Raising a lower bound with batches of operators: 5 electrons in 4 orbitals of NO at 1.02 Å

NO, with its nuclei 1.02 Å apart along z. We keep 5 electrons in 4 atom-centred combinations of ROHF/cc-pVDZ orbitals of the doublet, and freeze the other 10. They are 1 = px(N), 2 = px(O), 3 = py(N), 4 = py(O).

Let a_p and b_p remove an up and a down electron from orbital p, and E_pq = a_p†a_q + b_p†b_q. Then H = Σ h_pq E_pq + ½ Σ (pq|rs) (E_pq E_rs − δ_qr E_ps) is defined by these rounded integrals, with h_pq = h_qp and (pq|rs) = (qp|rs) = (rs|pq). Any others are set to zero. That can drop small repulsion integrals, apart from their mean field, which we add to h. With that and the rounding, this H is only a model of the active space. Energies are in millihartree.
h11 = −2460, h22 = −3004, h33 = −2522, h44 = −3026, h12 = −290, h34 = −240
(11|11) = 717, (11|22) = 423, (11|33) = 668, (11|44) = 417, (22|22) = 829, (22|33) = 426, (22|44) = 755, (33|33) = 775, (33|44) = 443, (44|44) = 852
(12|12) = 8, (13|13) = 38, (24|24) = 42, (34|34) = 8
(11|12) = 13, (11|34) = −4, (22|12) = 10, (22|34) = −7, (33|12) = 13, (33|34) = −3, (44|12) = 9, (44|34) = −7
(12|34) = 5, (13|24) = 6

E₀ is the lowest energy of this finite-basis H for 5 electrons with total spin 1/2. ⟨H⟩ is linear in the moments γ_pq = ⟨E_pq⟩ and Γ(pq|rs) = ⟨E_pq E_rs⟩ − δ_qr γ_ps, the spin-free one- and two-electron reduced density matrices (RDMs). As H is real, we can take the state to be real, with γ_pq = γ_qp and Γ(pq|rs) = Γ(rs|pq) = Γ(qp|sr). Minimizing ⟨H⟩ over all values of the moments that meet a chosen set of necessary conditions is a semidefinite program, and gives a lower bound (the variational 2-RDM method, or bootstrap).

Our operators are the excitations E_pq, the triplet excitations M_pq = √6 b_p†a_q, the singlet pairs S_pq = b_q a_p + b_p a_q, the triplet pairs T_pq = √6 a_q a_p, the hole pairs S† and T†, and c_p = √2 a_p and c†. The square roots only clear fractions. Averaging a state over all directions of its spin leaves γ and Γ unchanged, so we always do so, for trial states too. Then γ and Γ determine the averages of our operators' products.

The N-representability conditions that we impose are:
- Sum rules, two for the number of electrons and one for the total spin: Σ γ_pp = 5, Σ_r Γ(pq|rr) = 4γ_pq and Σ Γ(pq|qp) = −4.
- Box bounds: 0 ≤ γ_pp ≤ 2, 0 ≤ Γ(pp|qq) ≤ 4, and any other γ is within ±1 and Γ within ±2.
- ⟨A†A⟩ ≥ 0 for each single operator A above.
- The square O†O has ⟨O†O⟩ ≥ 0 for every real combination O of the operators in a chosen basis, so that their moment matrix ⟨A†B⟩ is positive semidefinite. It has a block for each type of operator, and the constant 1 counts as type E. Complete blocks give the P (S, T), Q (S†, T†) and G (E, M) conditions.

This H is small enough to diagonalize, so we do that first. To make a trial state, we take the main kets of the exact lowest state, and optimize and round their amplitudes. This trial state, which we don't normalize, gives an upper bound. In its kets, pq creates the singlet pair a_p†b_q† + a_q†b_p†, pp creates a_p†b_p†, and a lone p creates a_p†.
ψ = 50|22 34 1⟩ + 44|22 44 1⟩ − 42|11 44 2⟩ − 29|11 34 2⟩ + 28|22 33 1⟩ − 11|11 33 2⟩ + 3|13 22 4⟩
Its energy is U ≈ −9048.173, and its correlation energy, counted from the determinant of its most occupied natural orbitals, is 45. The orbitals hold 1.32, 1.68, 0.75 and 1.25 electrons. By the gap we mean U minus the lower bound, and by a gain or loss a rise or fall of the lower bound. We also solve with complete blocks beforehand, and use that bound and E₀ to judge our progress and decide when to stop.

We start from the 17 operators that come nearest to annihilating ψ, and add 21 by a quick search that, after each solve, takes the candidate with the highest estimated gain per operator. That gives this basis:
Complete blocks: c†
Block E: all but E11, E14, E32 and E41
Block M: M23, M24, M33, M34, M41, M43, M44
Block S: S11, S12, S22, S33, S44
Block S†: all but S13†, S14†, S23† and S34†
Block T: T34
Block T†: T12†, T34†
The bound is then −9080.2.

For a large molecule, one solve for each operator is too slow, so here we add batches of up to 5. A candidate is an operator or small group that would give its block a negative eigenvalue at the minimizer, and its square is that of the lowest eigenvector. In each round we shortlist up to 80 candidates, by cheap estimates that use ψ. Choices are made before rounding, and ties or very near ties are broken arbitrarily. Gains, losses and computed bounds follow from the rounded gaps, so a very small gain or loss shows as zero. Moments, matrix entries, weights and other diagnostics are each rounded from unrounded values, so they can disagree in the last digits, or show as zero when small. Numbers are computed in floating point unless they are called proved. Proved bounds are rounded outwards, and the windows between them come from the printed numbers, as do percentages. By the minimizer we mean the optimal moments, taken near their analytic centre if they aren't unique.

If a square averages to −v at the minimizer, forcing it up to zero should raise the bound by about kv²/2, where k is its stiffness. A new operator often gains more than that, since it allows other squares too. One extra solve gives the stiffness of every square: 1/k = gᵀ(∇²Φ)⁻¹g, where g is the gradient of that average with respect to the independent moments, and Φ = −μ Σ log det is the interior-point solver's barrier, summed over the blocks and scalar inequalities, at the central path's point with μ = gap/200.

Candidates can overlap, if they push the minimizer the same way. With C_ij = g_iᵀ(∇²Φ)⁻¹g_j, the overlap of two is C_ij/√(C_ii C_jj), and a batch's joint estimate is the maximum of w·v − wᵀCw/2 over weights w ≥ 0. We fill batches in several ways: by violation per operator, by estimate per operator, by whatever adds most to the joint estimate per operator, and by estimate within each of the two most promising blocks, if that gives a full batch that is new. To offset the factors √6, we divide the violations in blocks M, T and T† by 3 before comparing them. We then solve again for each batch and keep the best. The gains of single candidates and pairs are shown only for comparison, and the pairs are mostly those with the lowest and highest overlaps.

The dual solution is a certificate: it writes ⟨H⟩ as the bound plus nonnegative terms, such as weighted squares. A term's slack is its value in ψ, so the slacks add up to the gap and show where the bound, or ψ, falls short. In a tight certificate, an operator's square can therefore have a large weight only if the operator nearly annihilates ψ. A certificate's split into squares isn't unique, so squares that we quote in different places can come from different splits.

Round 1. The gap is 32.0.
The candidates in any of the batches:
add | lowest eigenvector of the enlarged matrix | eigenvalue −v | eigenvector's square in ψ | k | kv²/2 | gain
E14 | 0.8 E13 − 0.6 E14 + 0.2 E31 + 0.2 E42 + … | −0.47 | 0.039 | 0.093 | <0.1 | 0.0
E32 | 0.6 E32 − 0.6 E31 + 0.5 E42 − 0.2 E24 + … | −0.23 | 0.28 | 3.9 | 0.1 | 0.1
M21 | 0.6 M21 + 0.5 M44 + 0.4 M33 + 0.3 M43 + … | −0.88 | 0.38 | 0.040 | <0.1 | 0.4
M22 | 0.7 M43 − 0.4 M44 − 0.4 M34 + 0.09 M22 + … | −0.0090 | 0.013 | 250 | <0.1 | 0.0
M31 | 0.8 M41 + 0.5 M31 − 0.4 M23 − 0.06 M24 | −0.54 | 0.14 | 0.13 | <0.1 | 0.0
S13, S14 | 0.8 S13 − 0.6 S14 | −0.63 | 0.026 | 0.090 | <0.1 | 0.0
S13, S23 | 0.9 S13 − 0.5 S23 | −0.24 | 0.34 | 11 | 0.3 | 0.3
S34† | 0.6 S34† + 0.5 S12† + 0.5 S33† + 0.4 S11† + … | −0.33 | 0.011 | 0.083 | <0.1 | 0.1
T13†, T23† | 0.8 T23† + 0.6 T13† | −0.29 | 0.027 | 8.4 | 0.4 | 2.9
Some pairs of them:
one | other | overlap | gain from both
E14 | S13, S14 | 0.98 | 0.0
E32 | M22 | −0.84 | 1.4
M22 | S34† | 0.00 | 0.2
M31 | S13, S14 | 0.98 | 0.0
The batches:
filled by | candidates | sum of estimates | joint estimate | gain
most violated | E14; S34†; S13, S14; M21 | 0.0 | <0.1 | 3.1
highest estimates | T13†, T23†; S13, S23; E32 | 0.8 | 0.4 | 6.0
best joint estimate | T13†, T23†; M22; E32; M31 | 0.5 | 0.6 | 4.8
We keep E32, S13, S23, T13† and T23†. The new certificate has E32 in the square of E13 + 0.82 E24 + 0.63 E31 − 0.42 E32 + …, with weight 5.5.

Round 2. The gap is 25.99.
Slack in each block or other part of the certificate, leaving out any that rounds to zero: single operators 1.7, E 12.7, M 0.4, S 7.3, S† 2.5, T† 1.4.
Terms with most slack, taking at most one from each block: the square of E22 + 0.84 E44 − 0.33 E21 − 2.79 + … with weight 399 has 6; the square of S13 − 0.49 S23 with weight 12 has 5; the square of S24† with weight 18 has 1.6.
The candidates in any of the batches:
add | eigenvector | −v | in ψ | k | kv²/2 | gain
E14 | 0.8 E13 − 0.5 E14 + 0.2 E23 + 0.1 E24 + … | −0.45 | 0.026 | 0.079 | 0.01 | 0.00
E41 | 0.7 E42 − 0.5 E41 + 0.4 E32 − 0.3 E23 + … | −0.26 | 0.13 | 0.10 | <0.01 | 0.00
M11, M21 | 0.5 M21 + 0.5 M11 + 0.5 M34 + 0.4 M44 + … | −1.4 | 0.09 | 0.016 | 0.02 | 5.50
M14 | 0.7 M24 + 0.7 M14 + 0.04 M41 − 0.03 M23 | −0.35 | 0.035 | 0.066 | <0.01 | 0.00
M22 | 0.6 M43 − 0.6 M44 − 0.5 M34 + 0.08 M22 + … | −0.0075 | 0.017 | 7600 | 0.21 | 0.41
M31 | 0.8 M41 + 0.5 M31 − 0.2 M23 + … | −0.50 | 0.10 | 0.085 | 0.01 | 0.00
S14 | 0.8 S13 − 0.5 S14 − 0.08 S23 | −0.50 | 0.032 | 0.081 | 0.01 | 0.00
S24 | 0.7 S13 − 0.6 S23 + 0.3 S24 | −0.034 | 0.21 | 0.38 | <0.01 | 0.00
S23† | 0.9 S24† + 0.3 S23† | −0.039 | 0.015 | 270 | 0.21 | 0.58
T24† | 0.7 T23† + 0.6 T24† + 0.4 T13† | −0.19 | 0.010 | 0.32 | 0.01 | 0.13
Some pairs of them:
one | other | overlap | gain from both
E14 | S14 | 0.96 | 0.00
M14 | M22 | 0.00 | 0.41
M31 | S14 | 1.00 | 0.00
S24 | T24† | −1.00 | 4.96
The batches:
filled by | candidates | sum of estimates | joint estimate | gain
most violated | S14; E14; E41; M11, M21 | 0.04 | 0.02 | 7.08
highest estimates | M22; S23†; M31; S14; E14 | 0.45 | 0.65 | 1.43
best joint estimate | M22; S23†; S14; T24†; S24 | 0.44 | 11 | 7.06
block M only | M22; M31; M11, M21; M14 | 0.24 | 0.23 | 7.51
We keep M11, M14, M21, M22 and M31. The operator M11 + 1.5 M21 puts an electron into the bonding combination of px(N) and px(O), φ1 + 1.5φ2 (where φ_p is orbital p), which already holds 1.98 electrons. So its square averages to only 0.15 in ψ, against 2.0 for M11 alone. The new certificate has M11 in the square of M21 + 0.72 M11 − 0.16 M33 + 0.15 M34 + …, with weight 28, and its cross terms with M11 supply 13 of the coefficient 38 of Γ(13|31) in ⟨H⟩.

Round 3. The gap is 18.48.
The candidates in any of the batches:
add | eigenvector | −v | in ψ | k | kv²/2 | gain
M13 | 0.7 M23 + 0.4 M13 − 0.3 M14 − 0.3 M24 + … | −0.14 | 0.009 | 140 | 1.4 | 1.94
S14, S24 | 0.7 S13 − 0.4 S23 − 0.4 S14 + 0.4 S24 | −0.18 | 0.037 | 65 | 1.1 | 1.10
S34 | 0.5 S12 + 0.5 S34 − 0.4 S11 − 0.4 S33 + … | −0.16 | 0.034 | 40 | 0.51 | 0.99
S13†, S14†, S23† | 0.8 S24† + 0.5 S13† + 0.4 S14† + 0.2 S23† | −0.12 | 0.023 | 610 | 4.4 | 3.53
S14† | 0.9 S24† + 0.4 S14† | −0.078 | 0.0044 | 410 | 1.2 | 1.15
S23† | 0.9 S24† + 0.3 S23† | −0.041 | 0.019 | 290 | 0.24 | 0.33
S34† | 0.6 S11† + 0.5 S34† + 0.5 S33† + 0.4 S12† + … | −0.055 | 0.017 | 63 | 0.10 | 0.10
T24† | 0.7 T23† + 0.6 T24† + 0.4 T13† | −0.13 | 0.003 | 190 | 1.6 | 2.34
Some pairs of them:
one | other | overlap | gain from both
M13 | S23† | 0.40 | 2.03
M13 | S34† | 0.53 | 2.25
S34 | S34† | −0.14 | 1.53
S23† | T24† | −0.63 | 3.49
The batches:
filled by | candidates | sum of estimates | joint estimate | gain
most violated | S34; S14, S24; S14†; S34† | 2.91 | 11 | 5.55
highest estimates | T24†; S13†, S14†, S23†; M13 | 7.4 | 8.1 | 5.46
best joint estimate | T24†; S23†; S14, S24; S34 | 3.45 | 10 | 5.92
We keep S14, S24, S34, S23† and T24†. The operator S34 − 0.8 S44 takes an electron from the antibonding combination of py(N) and py(O), φ3 − 0.8φ4, which holds only 0.05 electrons. So its square averages to only 0.072 in ψ, against 1.2 for S34 alone. The new certificate has S34 in the square of S12 − 0.77 S11 − 0.4 S22 − 0.25 S33 + 0.07 S34 − 0.06 S44, with weight 20, and its cross terms with S34 supply −1.4 of the coefficient −6 of Γ(33|34) in ⟨H⟩.

Round 4. The gap is 12.56.
Terms with most slack: the square of E22 + 0.89 E44 − 0.4 E21 − 2.73 + … with weight 367 has 3.3; the square of S12 − 0.77 S11 − 0.4 S22 − 0.25 S33 + … with weight 20 has 2.1.
The candidates in any of the batches:
add | eigenvector | −v | in ψ | k | kv²/2 | gain
E41 | 0.6 E41 + 0.6 E31 + 0.4 E13 + 0.3 E23 + … | −0.066 | 0.040 | 170 | 0.37 | 0.37
M12 | 0.7 M21 + 0.5 M11 + 0.4 M22 + 0.3 M12 + … | −0.0042 | 0.049 | 2200 | 0.02 | 0.05
M13 | 0.5 M41 − 0.5 M23 − 0.4 M13 + 0.4 M31 + … | −0.058 | 0.051 | 55 | 0.09 | 0.10
S13† | 0.7 S23† + 0.7 S13† + 0.3 S24† | −0.025 | 0.020 | 1500 | 0.47 | 0.62
S14† | 0.8 S24† + 0.5 S14† − 0.2 S23† | −0.030 | 0.0032 | 260 | 0.12 | 0.14
S34† | 0.6 S34† + 0.5 S44† + 0.4 S11† + 0.4 S33† + … | −0.18 | 0.006 | 150 | 2.4 | 2.43
T14† | 0.6 T23† − 0.6 T14† − 0.4 T24† + 0.2 T13† | −0.040 | 0.0044 | 520 | 0.42 | 0.65
Some pairs of them:
one | other | overlap | gain from both
E41 | S13† | 0.40 | 0.91
E41 | S14† | −0.59 | 1.20
E41 | S34† | 0.50 | 2.44
M12 | S13† | −0.06 | 1.20
The batches:
filled by | candidates | sum of estimates | joint estimate | gain
most violated | S34†; E41; S14†; S13†; M13 | 3.45 | 4.5 | 4.48
highest estimates | S34†; S13†; T14†; E41; S14† | 3.78 | 6.2 | 9.58
best joint estimate | S34†; S13†; S14†; T14†; M12 | 3.43 | 6.5 | 9.59
We keep M12, S13†, S14†, S34† and T14†. The operator M12 + 1.5 M22 puts an electron into the bonding combination of px(N) and px(O), φ1 + 1.5φ2, which already holds 1.98 electrons. So its square averages to only 0.15 in ψ, against 2.0 for M12 alone. The new certificate has M12 in the square of M43 + 0.48 M33 + 0.38 M21 + 0.06 M22 + 0.05 M12 + …, with weight 16.

With 20 operators added, the bound is −9051.145 and the gap is 2.972. We stop here, because little is left to gain in this way.

To judge what completing one block would gain, we can add up kv²/2 over the negative eigenvectors that it would have at the last minimizer:
block | lowest eigenvalue | Σ kv²/2 | gain
E | −0.0070 | 0.10 | 0.108
M | −0.0048 | 0.036 | 0.081
T | 0.048 | 0 | 0.000
Completing every block, which gives all of P, Q and G, would leave a gap of 2.810. Adding the T1 and T2 conditions as well, ⟨O†O + OO†⟩ ≥ 0 for every cubic O, would leave 1.529.

The sum-of-squares certificate for the conditions that we chose, rounded to rational numbers and verified in exact arithmetic, proves E₀ ≥ −9051.146. These are some of its main squares:
weight | operator | slack
317 | E44 + 0.88 E22 − 0.5 E43 − 2.36 + … | 0.77
94 | T23† + 0.37 T24† − 0.35 T14† + 0.33 T13† | 0.05
71 | S23† − 0.5 S14† + 0.35 S13† | 0.001
68 | T24† + 0.92 T14† + 0.29 T13† | 0.05
37 | S34† + 0.99 S44† + 0.46 S33† + 0.08 S11† + … | 0.03
16 | M43 + 0.48 M33 + 0.38 M21 − 0.31 M44 + … | 0.22
The operator E44 − 1.3 E43 takes an electron from the antibonding combination of py(O) and py(N), φ4 − 1.3φ3, which holds only 0.05 electrons. So its square averages to only 0.21 in ψ, against 1.9 for E44 alone.

With the trial state, we have proved −9051.146 ≤ E₀ ≤ −9048.173, a window of 2.973, or 6.6% of ψ's correlation energy. Our earlier diagonalization gave E₀ ≈ −9048.498, so the lower bound is off by 2.648 and the upper by 0.325.